Bounds from concavity in the attractive Hubbard model on the triangular tube at n = 7/9

Spin-½ electrons move on an infinite one-dimensional lattice with sites A, B and C in each cell. Each cell's bonds, with the far end's cell offset in brackets, are of two types:
  α (legs): A–A(1), B–B(1), C–C(1), with t = 1
  β (rungs): A–B, A–C, B–C, with t = 0.7
Each site has four bonds.

  H = −Σ_bonds t T_ij + Σ_sites U d_i,

with T_ij = Σ_σ (c†_iσ c_jσ + h.c.), n_i = n_i↑ + n_i↓ and d_i = n_i↑ n_i↓. Here U = −2. There are n = 7/9 electrons per site, or 7/3 per cell, and e is the ground-state energy per site. Let x = 0.7 be the hopping on the β bonds. What do energy bounds at other values of x prove about w = ⟨∂H/∂x⟩ per site, in any ground state at x = 0.7?

Bounds on e and w are rounded outwards (lower ones down, upper ones up). Gaps come from the printed numbers.

Here w = −⟨T_ij on β bonds⟩, averaged over equivalent terms. The ground state at x = 0.7 is a trial state at any other x, so e(x) ≤ e(0.7) + (x − 0.7)w. A lower bound at a larger x therefore limits w from below, and one at a smaller x from above.

Lower bounds come from Anderson's argument. In a symmetry-averaged state equivalent terms have equal means, so one cell of H − μ Σ n_i has the same mean as any cluster operator h with the same total coefficient for each type of term. That mean is at least the lowest level of h over all particle numbers. All sites are equivalent. The coefficients are optimized on the sites A0 B0 A1 B1, and then on A0 B0 C0 A1 B1 C1 A2 B2, there with T_ij and S_i·S_j allowed on further pairs (S_i the spin at i), in 10 s a point. Sites are named by position, so B1 is site B of cell 1. Upper bounds are from matrix-product states of bond dimension up to 56. The gap between the two is given relative to the energy that the upper bound gains over uncorrelated sites, filled at random so as to minimize just the on-site terms.

At x = 0.7, with sites numbered from 1 as listed, the coefficients on four sites, at μ = −1.447, round to
  h = −3(T_13 + T_24)/2 − 2.1(T_12 + T_34)/2 − 6(d_1 + d_2 + d_3 + d_4)/4 + 4.341(n_1 + n_2 + n_3 + n_4)/4.
With 0, 1, 2, … electrons the lowest levels are about 0.00, −1.46, −3.383, −3.13, −3.383, −2.46, −2.04, 0.55, 2.68. The proved minimum gives e ≥ [−3.3835 − 1.447 × 7/3]/3 ≥ −2.254.

At x = 1.4, the coefficients on four sites, at μ = −1.624, round to
  h = −3(T_13 + T_24)/2 − 4.2(T_12 + T_34)/2 − 6(d_1 + d_2 + d_3 + d_4)/4 + 4.872(n_1 + n_2 + n_3 + n_4)/4.
The levels are about 0.00, −2.38, −5.193, −4.96, −5.193, −4.02, −3.32, 0.43, 3.74. The proved minimum gives e ≥ [−5.1934 − 1.624 × 7/3]/3 ≥ −2.995.

The table's other lower bounds, including all those on 8 sites, come from separate certificates that are not shown. Unless stated otherwise, what follows uses the better lower bound in each row.
x | lower bound, 4 sites | lower bound, 8 sites | upper bound | uncorrelated sites | gap
0 | −1.993 | −1.757 | – | – | –
0.175 | −2.030 | −1.771 | – | – | –
0.35 | −2.098 | −1.804 | −1.521 | −0.778 | 38%
0.525 | −2.174 | −1.846 | – | – | –
0.7 | −2.254 | −1.904 | −1.646 | −0.778 | 30%
1.05 | −2.493 | −2.078 | – | – | –
1.4 | −2.995 | −2.329 | −2.278 | −0.778 | 3.4%
2.1 | −4.069 | −3.144 | – | – | –
2.8 | −5.153 | −3.991 | – | – | –

The chords from x = 0.7 are:
  to 0: w ≤ (−1.646 + 1.757)/0.7 ≤ 0.159
  to 0.175: w ≤ (−1.646 + 1.771)/0.525 ≤ 0.239
  to 0.35: w ≤ (−1.646 + 1.804)/0.35 ≤ 0.452
  to 0.525: w ≤ (−1.646 + 1.846)/0.175 ≤ 1.143
  to 1.05: w ≥ (−2.078 + 1.646)/0.35 ≥ −1.235
  to 1.4: w ≥ (−2.329 + 1.646)/0.7 ≥ −0.976
  to 2.1: w ≥ (−3.144 + 1.646)/1.4 ≥ −1.070
  to 2.8: w ≥ (−3.991 + 1.646)/2.1 ≥ −1.117
So −0.976 ≤ w ≤ 0.159, from x = 1.4 and 0. The trial state has −0.550 (uncertified). With four sites the range is −1.670 to 0.496. The short chord to 1.05 is not the best, and over so small a step the gap 0.258 amounts to 0.74 in w.

At x = 0.35 the best chords go to 1.4 and 0: w ≥ (−2.329 + 1.521)/1.05 ≥ −0.770 and w ≤ (−1.521 + 1.757)/0.35 ≤ 0.675, against −0.214 in the trial state.
At x = 1.4 the best chords go to 2.8 and 1.05: w ≥ (−3.991 + 2.278)/1.4 ≥ −1.224 and w ≤ (−2.278 + 2.078)/0.35 ≤ −0.571, against −1.181 in the trial state.
These two ranges overlap, so they do not prove that w changes at all. Concavity also fills in the table: e(0.875) is at least the average of −1.904 and −2.078, so at least −1.991, and at most −1.646 + 0.175 × (0.159) ≤ −1.618.